Where Temple's bound loses for ¹Σ⁺, ³Σ⁺, ³Π and ¹Π in LiHe³⁺ at R = 0.4 bohr

Two electrons move in the continuum around fixed nuclei: Li and He are a distance R apart, where R = 0.4. In atomic units Ĥ = h₁ + h₂ + 1/r₁₂, with h = −∇²/2 − 3/r_Li − 2/r_He. Energies omit the nuclear repulsion, 6/0.4 = 15. The point group is C∞v, of whose rotations about the z axis only multiples of 45° are used to sort the states. In each of the sectors ¹Σ⁺ (totally symmetric), ³Σ⁺, ³Π (transforming like x) and ¹Π, the levels are E₀ ≤ E₁ ≤ …, with each multiplet counted once. How is a trial function's residual spread over kinetic energy, and what does weighting it gain?

Bounds are rounded outwards (lower ones and ρ down, upper ones up), and gaps and percentages come from the printed numbers. Gaps, w and w·m are rounded up, and shares of ‖r‖² down.

Certified lower bounds on the levels of h include −9.220 (1σ), −3.505 (2σ), −2.970 (1π), −2.665 (3σ), −1.490 (4σ), −1.397 (2π) and −1.343 (3π). Their sums bound the levels of Ĥ, as the repulsion is positive. Bazley's projection, 1/r₁₂ ≥ (Q r₁₂ Q)⁻¹ with Q spanned by the pairs of 43 orbitals, restores part of it:

sector | some low configurations without repulsion | Bazley's E₀ ≥ | Bazley's E₁ ≥
¹Σ⁺ | (1σ)² −18.440, 1σ 2σ −12.725, 1σ 3σ −11.885 | −16.392 | −11.426
³Σ⁺ | 1σ 2σ −12.725, 1σ 3σ −11.885, 1σ 4σ −10.710 | −11.661 | −11.139
³Π | 1σ 1π −12.190, 1σ 2π −10.617, 1σ 3π −10.563 | −11.250 | −10.123
¹Π | 1σ 1π −12.190, 1σ 2π −10.617, 1σ 3π −10.563 | −11.140 | −10.121

For a normalized ψ of K symmetrized correlated Gaussians, λ = ⟨Ĥ⟩ is an upper bound and r = (Ĥ − λ)ψ is the residual. If λ < ρ ≤ E₁, then (Ĥ − E₀)(Ĥ − ρ) ≥ 0, which gives Temple's E₀ ≥ λ − ‖r‖²/(ρ − λ). Even with half its kinetic energy, h is certified to stay above −14.6. So with T the electrons' kinetic energy and any s > 0, Ĥ + c ≥ (T + s)/2 for c = 29.2 + s/2. Dividing the product by Ĥ + c discounts the residual's short wavelengths, and gives the weighted bound E₀ ≥ λ − μ(ρ + c)/(ρ − λ) for a certified μ ≥ 2⟨r|(T + s)⁻¹|r⟩. Both norms are rounded up far enough to cover the rounding of λ.

Both norms come from m(t) = ⟨r|exp(−tT)|r⟩, in which kinetic energies above about 1/t are damped: ‖r‖² = m(0), and μ must be at least 2∫exp(−st)m(t)dt over t > 0. That integrand is convex, so trapezoids overestimate it, and any μ ≥ Σ w·m will do. The weight w is exp(−st) times the lengths of the intervals beside t, with 2/s for the unbounded one. Each sector's first table has m for several bases, and that sum for the largest, all rounded up. Its second compares some smaller bases' gaps with their error, estimated by the height δ of their λ above the best one.

¹Σ⁺ has ρ = −11.426, s = 10 and c = 34.2:

t | m, K = 16 | m, K = 64 | m, K = 256 | w | w·m
0 | 15.1 | 1.86 | 0.440 | 2.00×10⁻⁷ | 8.80×10⁻⁸
2×10⁻⁷ | not computed | not computed | 0.0410 | 1.00×10⁻⁶ | 4.10×10⁻⁸
1×10⁻⁶ | not computed | not computed | 0.00621 | 4.80×10⁻⁶ | 2.99×10⁻⁸
5×10⁻⁶ | not computed | 0.232 | 0.00147 | 1.90×10⁻⁵ | 2.80×10⁻⁸
2×10⁻⁵ | not computed | 0.0999 | 0.000532 | 9.50×10⁻⁵ | 5.06×10⁻⁸
0.0001 | 3.95 | 0.0353 | 0.000177 | 0.000480 | 8.50×10⁻⁸
0.0005 | 1.05 | 0.0105 | 6.29×10⁻⁵ | 0.00190 | 1.20×10⁻⁷
0.002 | 0.363 | 0.00317 | 2.28×10⁻⁵ | 0.00932 | 2.13×10⁻⁷
0.01 | 0.0776 | 0.000653 | 4.34×10⁻⁶ | 0.0435 | 1.89×10⁻⁷
0.05 | 0.00947 | 6.69×10⁻⁵ | 4.11×10⁻⁷ | 0.116 | 4.77×10⁻⁸
0.2 | 0.00146 | 8.12×10⁻⁶ | 3.20×10⁻⁸ | 0.0474 | 1.52×10⁻⁹

The sum is at most 8.94×10⁻⁷. With μ = 8.94×10⁻⁷ and λ = −16.28187284 the gap is 8.94×10⁻⁷·22.774/4.85587284 ≤ 0.00000420, against Temple's 0.440/4.85587284 ≤ 0.0907. So E₀ ∈ [−16.28187704, −16.28187284].

K | λ | δ | ‖r‖² | μ | Temple gap/δ | weighted gap/δ
4 | −16.181 | 0.101 | 40.0 | 0.213 | 83 | 10
8 | −16.249 | 0.0329 | 22.3 | 0.0697 | 141 | 10
16 | −16.2764 | 0.00547 | 15.1 | 0.0134 | 569 | 12
32 | −16.28124 | 0.000633 | 5.41 | 0.00165 | 1760 | 12
64 | −16.281826 | 4.68×10⁻⁵ | 1.86 | 0.000126 | 8185 | 13

³Σ⁺ has ρ = −11.139, s = 10 and c = 34.2:

t | m, K = 16 | m, K = 64 | m, K = 256 | w | w·m
0 | 19.1 | 3.67 | 0.593 | 1.00×10⁻⁶ | 5.93×10⁻⁷
1×10⁻⁶ | not computed | not computed | 0.0672 | 5.00×10⁻⁶ | 3.36×10⁻⁷
5×10⁻⁶ | not computed | not computed | 0.0171 | 1.90×10⁻⁵ | 3.25×10⁻⁷
2×10⁻⁵ | not computed | 0.802 | 0.00715 | 9.50×10⁻⁵ | 6.80×10⁻⁷
0.0001 | 10.8 | 0.220 | 0.00257 | 0.000480 | 1.24×10⁻⁶
0.0005 | 5.01 | 0.0507 | 0.000857 | 0.00190 | 1.63×10⁻⁶
0.002 | 1.51 | 0.0185 | 0.000295 | 0.00932 | 2.75×10⁻⁶
0.01 | 0.311 | 0.00454 | 6.24×10⁻⁵ | 0.0435 | 2.72×10⁻⁶
0.05 | 0.0459 | 0.000455 | 7.40×10⁻⁶ | 0.116 | 8.59×10⁻⁷
0.2 | 0.00625 | 5.51×10⁻⁵ | 7.34×10⁻⁷ | 0.0474 | 3.48×10⁻⁸

The sum is at most 1.12×10⁻⁵. With μ = 1.12×10⁻⁵ and λ = −11.648696 the gap is 1.12×10⁻⁵·23.061/0.509696 ≤ 0.000507, against Temple's 0.593/0.509696 ≤ 1.17. So E₀ ∈ [−11.649203, −11.648696].

K | λ | δ | ‖r‖² | μ | Temple gap/δ | weighted gap/δ
8 | −11.528 | 0.121 | 31.5 | 0.227 | 669 | 111
16 | −11.625 | 0.0237 | 19.1 | 0.0498 | 1658 | 100

³Π has ρ = −10.123, s = 10 and c = 34.2 (its Gaussians also reach ³Φ, which Bazley's bound puts above −9.870):

t | m, K = 16 | m, K = 64 | m, K = 256 | w | w·m
0 | 9.11 | 1.43 | 0.548 | 1.00×10⁻⁶ | 5.48×10⁻⁷
1×10⁻⁶ | not computed | not computed | 0.0867 | 5.00×10⁻⁶ | 4.34×10⁻⁷
5×10⁻⁶ | not computed | 0.320 | 0.0144 | 1.90×10⁻⁵ | 2.74×10⁻⁷
2×10⁻⁵ | not computed | 0.134 | 0.00398 | 9.50×10⁻⁵ | 3.79×10⁻⁷
0.0001 | 2.78 | 0.0360 | 0.00153 | 0.000480 | 7.35×10⁻⁷
0.0005 | 0.810 | 0.0119 | 0.000605 | 0.00190 | 1.15×10⁻⁶
0.002 | 0.252 | 0.00444 | 0.000252 | 0.00932 | 2.35×10⁻⁶
0.01 | 0.0631 | 0.00104 | 6.54×10⁻⁵ | 0.0435 | 2.85×10⁻⁶
0.05 | 0.0104 | 0.000152 | 9.29×10⁻⁶ | 0.116 | 1.08×10⁻⁶
0.2 | 0.00184 | 1.91×10⁻⁵ | 1.07×10⁻⁶ | 0.0474 | 5.08×10⁻⁸

The sum is at most 9.86×10⁻⁶. With μ = 9.86×10⁻⁶ and λ = −11.240694 the gap is 9.86×10⁻⁶·24.077/1.117694 ≤ 0.000213, against Temple's 0.548/1.117694 ≤ 0.491. So E₀ ∈ [−11.240907, −11.240694].

K | λ | δ | ‖r‖² | μ | Temple gap/δ | weighted gap/δ
1 | −10.434 | 0.807 | 40.1 | 1.21 | 160 | 116
2 | −10.844 | 0.397 | 35.7 | 0.581 | 125 | 49
4 | −11.101 | 0.140 | 30.6 | 0.266 | 223 | 47
8 | −11.211 | 0.0297 | 15.1 | 0.0538 | 467 | 40

¹Π has ρ = −10.121, s = 10 and c = 34.2 (its Gaussians also reach ¹Φ, which Bazley's bound puts above −9.870):

t | m, K = 16 | m, K = 64 | m, K = 256 | w | w·m
0 | 9.37 | 1.53 | 0.582 | 1.00×10⁻⁶ | 5.82×10⁻⁷
1×10⁻⁶ | not computed | not computed | 0.0895 | 5.00×10⁻⁶ | 4.48×10⁻⁷
5×10⁻⁶ | not computed | not computed | 0.0213 | 1.90×10⁻⁵ | 4.05×10⁻⁷
2×10⁻⁵ | not computed | 0.174 | 0.00579 | 9.50×10⁻⁵ | 5.51×10⁻⁷
0.0001 | 2.85 | 0.0511 | 0.00189 | 0.000480 | 9.08×10⁻⁷
0.0005 | 0.837 | 0.0157 | 0.000721 | 0.00190 | 1.37×10⁻⁶
0.002 | 0.275 | 0.00538 | 0.000305 | 0.00932 | 2.85×10⁻⁶
0.01 | 0.0710 | 0.00108 | 7.87×10⁻⁵ | 0.0435 | 3.43×10⁻⁶
0.05 | 0.0116 | 0.000150 | 1.12×10⁻⁵ | 0.116 | 1.30×10⁻⁶
0.2 | 0.00203 | 2.27×10⁻⁵ | 1.59×10⁻⁶ | 0.0474 | 7.54×10⁻⁸

The sum is at most 1.20×10⁻⁵. With μ = 1.20×10⁻⁵ and λ = −11.114294 the gap is 1.20×10⁻⁵·24.079/0.993294 ≤ 0.000291, against Temple's 0.582/0.993294 ≤ 0.586. So E₀ ∈ [−11.114585, −11.114294].

K | λ | δ | ‖r‖² | μ | Temple gap/δ | weighted gap/δ
1 | −10.305 | 0.809 | 41.4 | 1.24 | 278 | 201
2 | −10.726 | 0.388 | 36.8 | 0.586 | 157 | 60
4 | −10.974 | 0.140 | 31.5 | 0.272 | 264 | 55
8 | −11.083 | 0.0313 | 15.4 | 0.0561 | 511 | 45

At most 2.72 m(t) of ‖r‖² can lie at kinetic energies T < 1/t, so the rest lies higher. That share is shown for the largest basis, using a lower bound on its ‖r‖². The table also gives the factors by which the error and the two norms fall as K grows, and the enclosure's width relative to the ionization energy (the ion's ground energy, from a separate trial function, less this level's upper bound: −9.219 + 16.281 = 7.062 for ¹Σ⁺, −9.219 + 11.648 = 2.429 for ³Σ⁺, −9.219 + 11.240 = 2.021 for ³Π, −9.219 + 11.114 = 1.895 for ¹Π).

sector | share of ‖r‖² | K | δ falls by | μ by | ‖r‖² by | width | seconds for the largest basis
¹Σ⁺ | 1 − 2.72·0.0410/0.438 ≥ 74% at T > 5000000 | 16 → 64 | 117 | 106 | 8.1 | 0.000059% | 33
³Σ⁺ | 1 − 2.72·0.0171/0.591 ≥ 92% at T > 200000 | 8 → 16 | 5.1 | 4.6 | 1.6 | 0.021% | 29
³Π | 1 − 2.72·0.0144/0.541 ≥ 92% at T > 200000 | 2 → 8 | 13 | 11 | 2.4 | 0.011% | 59
¹Π | 1 − 2.72·0.0213/0.577 ≥ 89% at T > 200000 | 2 → 8 | 12 | 10 | 2.4 | 0.015% | 58